Weighted cluster bounds for the Hubbard model with correlated hopping on a chain with four-rings, pentagons and four sites per cell at n = 1

Spin-½ electrons move on an infinite one-dimensional lattice with sites A, B, C and D in each cell. Each cell's bonds, with the far end's cell offset in brackets, are of five types:
  α: A–B, C–D
  β: A–C
  γ: B–D
  δ: A–A(1), C–C(1)
  ζ: B–D(1)
Coordination numbers are 4 for A and C, and 3 for B and D.

  H = Σ_bonds [−t T_ij + κ(X_ij + X_ji)] + Σ_sites U d_i,

with T_ij = Σ_σ (c†_iσ c_jσ + h.c.), n_i = n_i↑ + n_i↓, d_i = n_i↑ n_i↓ and X_ij = Σ_σ (c†_iσ c_jσ + h.c.) n_i,−σ. Here t = 1, κ = 0.8 and U = 4. There is n = 1 electron per site, and e is the ground-state energy per site. How well do clusters of 2 to 8 sites bound e from below?

Bounds are rounded outwards (lower ones down, upper ones up), and levels are rounded down unless marked “about”. Unless stated otherwise, gaps and percentages come from the printed numbers.

Single bonds. Sharing each site's terms equally among its bonds writes H − μ Σ n_i, with μ = 2.7, as a sum of two-site operators h.
  α, 2 per cell (1 = A, 2 = B): h = −T_12 + 0.8(X_12 + X_21) + d_1 + (4/3) d_2 − 0.675 n_1 − 0.9 n_2. With N = 0 to 4 electrons the lowest levels are 0, −1.7939, −1.6993, −1.7983 and −49/60.
  β, 1 per cell (1 = A, 2 = C): h = −T_12 + 0.8(X_12 + X_21) + (d_1 + d_2) − 0.675(n_1 + n_2). The levels are 0, −1.675, −0.85 − 0.1√41 ≥ −1.4904, −1.625 and −0.7.
  γ, 1 per cell (1 = B, 2 = D): h = −T_12 + 0.8(X_12 + X_21) + (4/3)(d_1 + d_2) − 0.9(n_1 + n_2). The levels are 0, −1.9, −17/15 − (2/15)√34 ≥ −1.9108, −59/30 and −14/15.
  δ, 2 per cell (1 = A, 2 = A): the same h as β.
  ζ, 1 per cell (1 = B, 2 = D): the same h as γ.
A cell has ⟨Σ n_i⟩ = 4, so e ≥ [2 × (−1.7983) − 1.675 − 1.9667 + 2 × (−1.675) − 1.9667 + 2.7 × 4]/4 ≥ −0.4388.

Upper bounds come from trial states. Uncorrelated sites, filled at random so as to minimize just the on-site terms, have energy 0. A Hartree–Fock state (local spins up to 0.49, a net spin of 0.28 per site) gives e ≤ −0.0372. Matrix-product states of bond dimension 16, 40 and 100 give e ≤ −0.0614, −0.0706 and −0.0741. A gap is the distance from a lower bound to −0.0741, relative to the energy 0.0741 gained over the uncorrelated sites.

Anderson's clusters. Averaging a ground state over the lattice's symmetries keeps its energy and gives equivalent terms equal means. The equivalent sites are A ~ C and B ~ D. So if a cluster operator h has the same total coefficient, for each type of term, as one cell of H − μ Σ n_i, then 4e − 4μ = ⟨h⟩, which is at least the lowest level λ of h over all sectors of particle number and Sᶻ. Each bound has its own best μ, and a cluster's means refer to a mixture of the lowest states of h with the right density. Several clusters (I, II, …) may share h, and then their λ add. In equal sharing, each of them counts once for every symmetric copy that it has per cell. The table gives the lower bound on e when each total is shared equally, and when the shares are optimized. Sites are named by position, so B1 is site B of cell 1.
row | sites | shape | bonds | largest sector | equal weights | optimized | gap | seconds
(a) | A0 B0 C0; B0 D0 D1; A0 B0 A1 | path; path; path | 1α 1β; 1γ 1ζ; 1α 1δ | 9 | −0.4066 | −0.3246 | 338% | 0.3
(b) | A0 B0 C0 D0; A0 B0 A1 D1 | 4-ring; path | 2α 1β 1γ; 1α 1δ 1ζ | 36 | −0.2968 | −0.2451 | 231% | 0.2
(c) | A0 B0 D0 D1; A0 B0 C0 A1 | star; star | 1α 1γ 1ζ; 1α 1β 1δ | 36 | −0.3965 | −0.2416 | 226% | 0.3
(d) | A0 B0 C0 D0 D1; A0 B0 C0 D0 C1 | 4-ring, one dangling site; 4-ring, one dangling site | 2α 1β 1γ 1ζ; 2α 1β 1γ 1δ | 100 | −0.3512 | −0.2063 | 178% | 2
(e) | A0 B0 C0 D0 D1; A0 A1 B1 C1 A2 | 4-ring, one dangling site; star | 2α 1β 1γ 1ζ; 1α 1β 2δ | 100 | −0.3079 | −0.1876 | 153% | 1
(f) | A0 B0 C0 D0 C1 D1 | 4-ring, two 5-rings | 3α 1β 1γ 1δ 1ζ | 400 | −0.2036 | −0.1723 | 133% | 0.9
(g) | A0 B0 C0 D0 A1 C1 D1 | two 4-rings, three 5-rings | 3α 2β 1γ 2δ 1ζ | 1225 | −0.1448 | −0.1356 | 83% | 4
(h) | A0 B0 A1 B1 C1 D1 A2 | 4-ring, two 5-rings, one dangling site | 3α 1β 1γ 2δ 1ζ | 1225 | −0.1930 | −0.1468 | 98% | 3
(i) | A0 B0 C0 D0 A1 B1 C1 D1 | three 4-rings, four 5-rings | 4α 2β 2γ 2δ 1ζ | 4900 | −0.1401 | −0.1252 | 69% | 11
With equal weights (d) and (e) each lose to some smaller cluster. Optimized, (g) with 7 sites beats every equal-weight row.

Number the sites as listed, from 1. Row (b) has bonds α 12 34, β 13, γ 24 in I and α 12, δ 13, ζ 24 in II. In its certificate, at μ = 2.72, h is the sum over rows of the coefficient times the average of the operators.
operators | equal share | mean at equal shares (uncertified) | optimized coefficient, rounded
T_ij on α bonds, total −2:
  I: T_12, T_34 | 1/2 | 0.50 | −1.5
  II: T_12 | 1/2 | −0.06 | −0.5
d_i on A and C, total 8:
  I: d_1, d_3 | 1/3 | 0.00 | 2.71
  II: d_1 | 1/3 | 0.34 | 2.97
  II: d_3 | 1/3 | 0.26 | 2.32
d_i on B and D, total 8:
  I: d_2, d_4 | 1/3 | 0.00 | 4.58
  II: d_2 | 1/3 | 0.14 | 2.49
  II: d_4 | 1/3 | 0.04 | 0.93
X_ij on α bonds with i on A and C, total 1.6:
  I: X_12, X_34 | 1/2 | 0.00 | 1.07
  II: X_12 | 1/2 | −0.31 | 0.53
X_ij on α bonds with i on B and D, total 1.6:
  I: X_21, X_43 | 1/2 | 0.00 | 1.07
  II: X_21 | 1/2 | −0.28 | 0.53
X_ij on ζ bonds, total 1.6:
  II: X_24 | 1/2 | 0.02 | 0.8
  II: X_42 | 1/2 | 0.02 | 0.8
n_i on A and C, total −5.44:
  I: n_1, n_3 | 1/3 | 0.75 | −2.03
  II: n_1 | 1/3 | 1.21 | −1.85
  II: n_3 | 1/3 | 1.17 | −1.56
n_i on B and D, total −5.44:
  I: n_2, n_4 | 1/3 | 0.75 | −3.37
  II: n_2 | 1/3 | 1.09 | −1.41
  II: n_4 | 1/3 | 1.02 | −0.66
The terms that leave no choice add −T_13 − T_24 + 1.6(X_13 + X_31)/2 + 1.6(X_24 + X_42)/2 on I; −2 T_13 − T_24 + 1.6 X_13 + 1.6 X_31 on II.
With 0, 1, 2, … electrons the lowest levels are about 0.00, −3.17, −5.27, −5.871, −5.868, −5.874, −5.872, −4.93, −3.51 on I; 0.00, −3.78, −5.86, −5.993, −5.958, −5.984, −5.89, −4.58, −2.25 on II. The proved minima give e ≥ [−5.8739 − 5.9928 + 2.72 × 4]/4 ≥ −0.2467. A separate certificate, not shown, has less rounded coefficients, and its own minima over all particle numbers give −0.2451. Equal weights let ⟨T_12⟩ in I exceed ⟨T_12⟩ in II by 0.56, and the optimum brings both to about 0.09.

Reweighting (b) gains 0.0517, or 23% of its gap at equal weights. By the unrounded bounds of separate runs, reweighting only d_i gives 36% of that gain, only n_i gives 20%, only T_ij gives 19% and only X_ij gives 18%. Reweighting all but d_i gives 20%, all but n_i gives 40%, all but T_ij gives 92% and all but X_ij gives 95%.

The gap 0.1710 of (b) splits among the terms of H by the difference of their uncertified means:
term | coefficient per site | mean in the bound | in the best trial state | part of the gap
T_ij on α bonds | −0.5 | 0.0865 | 0.0966 | −0.005
T_ij on β bonds | −0.25 | 0.0660 | 0.0242 | 0.010
T_ij on γ bonds | −0.25 | 0.0800 | 0.0744 | 0.001
T_ij on δ bonds | −0.5 | 0.2301 | 0.0891 | 0.071
T_ij on ζ bonds | −0.25 | 0.4446 | 0.3189 | 0.031
d_i on A and C | 2 | 0.1809 | 0.0832 | −0.195
d_i on B and D | 2 | 0.0872 | 0.0515 | −0.071
X_ij on α bonds with i on A and C | 0.4 | −0.1741 | −0.0574 | 0.047
X_ij on α bonds with i on B and D | 0.4 | −0.1681 | −0.0557 | 0.045
X_ij on β bonds | 0.4 | −0.3261 | −0.1376 | 0.075
X_ij on γ bonds | 0.4 | −0.1178 | −0.0341 | 0.033
X_ij on δ bonds | 0.4 | −0.2415 | −0.0846 | 0.063
X_ij on δ bonds | 0.4 | −0.2396 | −0.0845 | 0.062
X_ij on ζ bonds | 0.4 | 0.0788 | 0.0879 | 0.004

Result: −0.1252 ≤ e ≤ −0.0741, a gap of 69%. The lower bound comes from row (i), by a separate certificate that is not shown. The best mean-field energy found, −0.0372, is too high by 0.0369 to 0.0880.